90 bosons on Haldane's sphere at 2l = 16 with softened Coulomb repulsion

N = 90 bosons share the 17 orbitals of one Landau level on a sphere, a finite shell with l = 8. That is the value 2l = (1/5) N − 2 of the Read–Rezayi ν = 5 state. With n_m the number of pairs of angular momentum 2l − m (m even), and Haldane's pseudopotentials V_m as coefficients,
H = 0.3888 n₀ + 0.2848 n₂ + 0.2372 n₄ + 0.2106 n₆ + 0.1941 n₈ + 0.1835 n₁₀ + 0.1767 n₁₂ + 0.1727 n₁₄ + 0.1711 n₁₆.
These are the rounded values for 1/√(r² + 4) (in units of e²/εℓ) in the n = 0 Landau level, with r the chord in magnetic lengths ℓ and radius √8. There is no neutralizing background. Bound the ground-state energy E.

Bounds are rounded outwards (lower ones down, upper ones up), and the certificate's constant down. Gaps come from the printed numbers.

The 9 numbers n_m ≥ 0 sum to 4005. Spread evenly over the pair states they give 1040.57, the mean energy of all 3.7×10¹⁸ states. The occupations 12 0 0 0 0 37 0 0 0 0 0 0 31 0 0 0 10 of the L_z orbitals give E ≤ 999.21. An unrestricted condensate (0.2 s) gives E ≤ 1001.40. Gaps to the best upper bound are given as shares of the 41.36 gained below that mean.

Minimizing ⟨H⟩ over mean n_m, under conditions that every state obeys, bounds E from below. The rank-k density multipole has the square G_k = 90 + 2 Σ R_k(m) n_m ≥ 0, where the 6j symbol in R_k(m) = 17(−1)^m{8 8 16−m; 8 8 k} makes it a polynomial in x = (16 − m)(17 − m)/144 − 1: R₁ = x, R₂ = (144 x² + x − 48)/95.
With G₁ alone, the minimum 918.44 has n₄ ≈ 2819.35 and n₆ ≈ 1185.65, where R₁ ≈ 0.083, −0.236 and G₁ = 0. Dually, with rounded multipliers, every V_m ≥ 0.2302 + 0.0833 R₁, and Σ R_k n_m ≥ −45, so E ≥ 4005·0.2302 − 45·0.0833 ≥ 918.20.
With G₁ and G₂ alone, the minimum 968.94 has n₂ ≈ 1701.71, n₄ ≈ 1364.62 and n₁₆ ≈ 938.67, where R₂ ≈ −0.182, −0.494, 1.000 and G₁ = G₂ = 0. Dually, again with rounded multipliers, every V_m ≥ 0.2434 + 0.1021 R₁ + 0.0298 R₂, so E ≥ 4005·0.2434 − 45·0.1319 ≥ 968.88.
With G₁, …, G₃ alone, the minimum 989.31 has n₀ ≈ 298.98, n₂ ≈ 1794.57, n₈ ≈ 1059.18 and n₁₀ ≈ 852.26, where R₃ ≈ 0.491, −0.461, 0.447, 0.189 and G₁ = G₂ = G₃ = 0.
With G₁, …, G₄ alone, the minimum 993.02 has n₀ ≈ 445.45, n₂ ≈ 1374.37, n₆ ≈ 750.21, n₈ ≈ 1082.45 and n₁₆ ≈ 352.52, where R₄ ≈ 0.304, −0.285, 0.212, −0.277, 1.000 and G₁ = G₂ = G₃ = G₄ = 0.
Each row gives the bound, and the multipole that its minimum violates most, both from unrounded n_m.
conditions | E ≥ | gap | worst multipole | time
G_k, k ≤ 1 | 918.44 | 195% | G₂ = −3698 | <1 ms
G_k, k ≤ 2 | 968.94 | 73% | G₃ = −3750 | <1 ms
G_k, k ≤ 3 | 989.31 | 24% | G₄ = −2059 | <1 ms
G_k, k ≤ 4 | 993.02 | 15% | G₅ = −1023 | <1 ms
G_k, k ≤ 5 | 993.44 | 14% | G₉ = −200 | <1 ms
G_k, k ≤ 6 | 993.44 | 14% | G₉ = −200 | <1 ms
G_k, k ≤ 8 | 993.44 | 14% | G₉ = −200 | 1 ms
G_k, k ≤ 10 | 993.45 | 14% | all ≥ 0 | 1 ms
Onsager's choice, subtracting the potential's own multipole expansion, gives 993.11 (gap 15%).

A rounded certificate for the full linear program subtracts
0.0556 G₁ + 0.022 G₂ + 0.0077 G₃ + 0.0022 G₄ + 0.0005 G₅
from H, leaving the constant −7.920000 and pair energies ≥ 0.249944. So E ≥ 4005·0.249944 − 7.920000 ≥ 993.10. The best trial state's excess of 6.11 over that sits, by unrounded values, in G₁ (54%), G₂ (26%), G₃ (8%) and G₄ (4%), with the other 8% in smaller terms. The unrounded certificate, which isn't printed, proves the stronger 993.45.

In all, 993.45 ≤ E ≤ 999.21, with the lower bound from the unrounded certificate.

The mean n_m at each optimum, and the structure factor from all the unrounded n_m (uncertified):
m | x | spread evenly | linear program | best trial
0 | 0.89 | 863.82 | 471.37 | 537.31
2 | 0.46 | 759.12 | 1262.86 | 1081.34
4 | 0.08 | 654.41 | 46.42 | 455.73
6 | −0.24 | 549.71 | 1218.54 | 650.05
8 | −0.50 | 445.00 | 292.18 | 580.04
10 | −0.71 | 340.29 | 10.72 | 267.93
12 | −0.86 | 235.59 | 702.91 | 223.94
14 | −0.96 | 130.88 | 0 | 194.54
16 | −1.00 | 26.18 | 0 | 14.12
G_k/90 for k = 1, …, 12, linear program: 0, 0, 0, 0, 0, 4.53, 26.12, 5.06, 0, 3.58, 0.87, 15.85.
Best trial: 0.66, 0.81, 0.74, 1.09, 2.20, 10.02, 10.54, 6.49, 6.99, 4.02, 5.26, 5.59.

Adding ⟨H⟩ ≤ 999.21 and extremizing each quantity proves that every ground state has 471.37 ≤ ⟨n₀⟩ ≤ 730.38, 250.97 ≤ ⟨n₂⟩ ≤ 1285.83, ⟨G₇⟩ ≤ 2397.57 and G₁ ≤ 103.6. As L(L + 1) = 72 G₁, its angular momentum is L ≤ 85, out of a possible 720.